Hydrogen in a lens-shaped cavity and an electric field

Hard paraboloids keep an electron to r + z < 2 and r − z < 6, with H = −½∇² − 1/r − 0.05z, in atomic units. Enclose E, the lowest level with L_z = 1, in the 3D continuum.

Bounds are rounded outwards (lower ones down, upper ones up), as are the least and greatest ratios before they are added. Gaps come from the printed numbers.

The cavity runs from z = −3 to 1, so the free atom gives E ≥ −0.125 − 0.05.

With ξ = r + z, η = r − z and ψ = (x + iy) f(ξ)g(η), r(H − ε)ψ/ψ = α(ξ) + β(η) − 1, where
  αf = −ξf″ − 2f′ + (−0.0125ξ² − ½εξ)f,
  βg = −ηg″ − 2g′ + (0.0125η² − ½εη)g.
For positive f and g that vanish at the wall, min α + min β ≥ 1 proves E ≥ ε, and max α + max β ≤ 1 proves E ≤ ε, since (H − ε)ψ/ψ then has one sign (Barta). Put ξ = 2t in f and η = 6t in g, with derivatives in t from now on. When a quotient's numerator and denominator are expanded in t^j(1 − t)^(n − j), it is a weighted mean of the ratios of their coefficients.

At ε = 0.97:
  αf = −½t f″ − f′ − (0.97t + 0.05t²)f, and a finite α needs f″(1) = −2f′(1),
  f = (1 − t)(39 − 19t − 3t² + 2t³) = 39 − 58t + 16t² + 5t³ − 2t⁴,
  α = (58 − 27.83t − 3.52t² + 3.86t³ − 1.79t⁴ − 0.1t⁵)/(39 − 19t − 3t² + 2t³),
  with ratios 58/39 ≈ 1.4872, 262.17/176 ≈ 1.4896, 465.16/311 ≈ 1.4957, 406.32/269 ≈ 1.5105, 174.05/114 ≈ 1.5268, 28.62/19 ≈ 1.5063.
  3βg = −0.5t g″ − g′ − (8.73t − 1.35t²)g, and a finite β needs g″(1) = −2g′(1),
  g = (1 − t)(3 + 7t + t² − 10t³ + 4t⁴) = 3 + 4t − 6t² − 11t³ + 14t⁴ − 4t⁵,
  β = (−4 − 12.19t + 22.94t² − 59.28t³ + 88.65t⁴ − 48.42t⁵ + 5.4t⁶)/[3(3 + 7t + t² − 10t³ + 4t⁴)],
  with ratios −4/9 ≈ −0.4444, −36.19/75 ≈ −0.4825, −98.01/243 ≈ −0.4033, −169.42/372 ≈ −0.4554, −133.45/285 ≈ −0.4682, −42.15/105 ≈ −0.4014, −6.9/15 ≈ −0.4600.
Since 1.487 − 0.483 > 1, E ≥ 0.97.

At ε = 1.1:
  αf = −½t f″ − f′ − (1.1t + 0.05t²)f,
  f = (1 − t)(8 − 3t − 2t² + t³) = 8 − 11t + t² + 3t³ − t⁴,
  α = (11 − 0.8t − 7.1t² + 2.35t³ − t⁴ − 0.05t⁵)/(8 − 3t − 2t² + t³),
  with ratios 11/8 ≈ 1.37500, 54.2/37 ≈ 1.46486, 99.7/66 ≈ 1.51061, 86.25/57 ≈ 1.51316, 34.2/24 ≈ 1.42500, 4.4/4 ≈ 1.10000.
  6βg = −t g″ − 2g′ − (19.8t − 2.7t²)g,
  g = (1 − t)(1 + 3t + t² − 5t³ + 2t⁴) = 1 + 2t − 2t² − 6t³ + 7t⁴ − 2t⁵,
  β = (−4 − 11.8t + 23.3t² − 71.7t³ + 101.7t⁴ − 53.1t⁵ + 5.4t⁶)/[6(1 + 3t + t² − 5t³ + 2t⁴)],
  with ratios −4/6 ≈ −0.66667, −35.8/54 ≈ −0.66296, −95.7/186 ≈ −0.51452, −176.5/294 ≈ −0.60034, −151.6/228 ≈ −0.66491, −54.6/84 ≈ −0.65000, −10.2/12 ≈ −0.85000.
Since 1.5132 − 0.5145 < 1, E ≤ 1.1.

Polynomials fitted to flatten α and β do better, and are checked exactly. Numerical solutions guide the fits and each ε. The ranges are taken at ε ≈ E, and gaps are relative to the rise 1.13 above the free level. Degree 2 gave no enclosure.
degree | range of α | range of β | lower | upper | relative gap | seconds
3 | 0.16 | 0.36 | 0.91 | 1.23 | 0.28 | 0.1
4 | 0.0095 | 0.24 | 0.92 | 1.12 | 0.18 | 0.2
6 | 3.7e-5 | 0.0098 | 0.9980 | 1.0040 | 0.0053 | 0.2
8 | 7.7e-8 | 2.0e-4 | 1.00098 | 1.00111 | 1.2e-4 | 0.2
11 | 8.3e-12 | 1.6e-7 | 1.001043760 | 1.001043858 | 8.7e-8 | 0.2
α and β approach the separation constants 1.486 and −0.486 (uncertified).

Varying the limit on r + z:
limit on r + z | lower | upper
1.4 | 1.53358 | 1.53359
1.8 | 1.14341 | 1.14342
2 | 1.00104 | 1.00105
2.8 | 0.62067 | 0.62068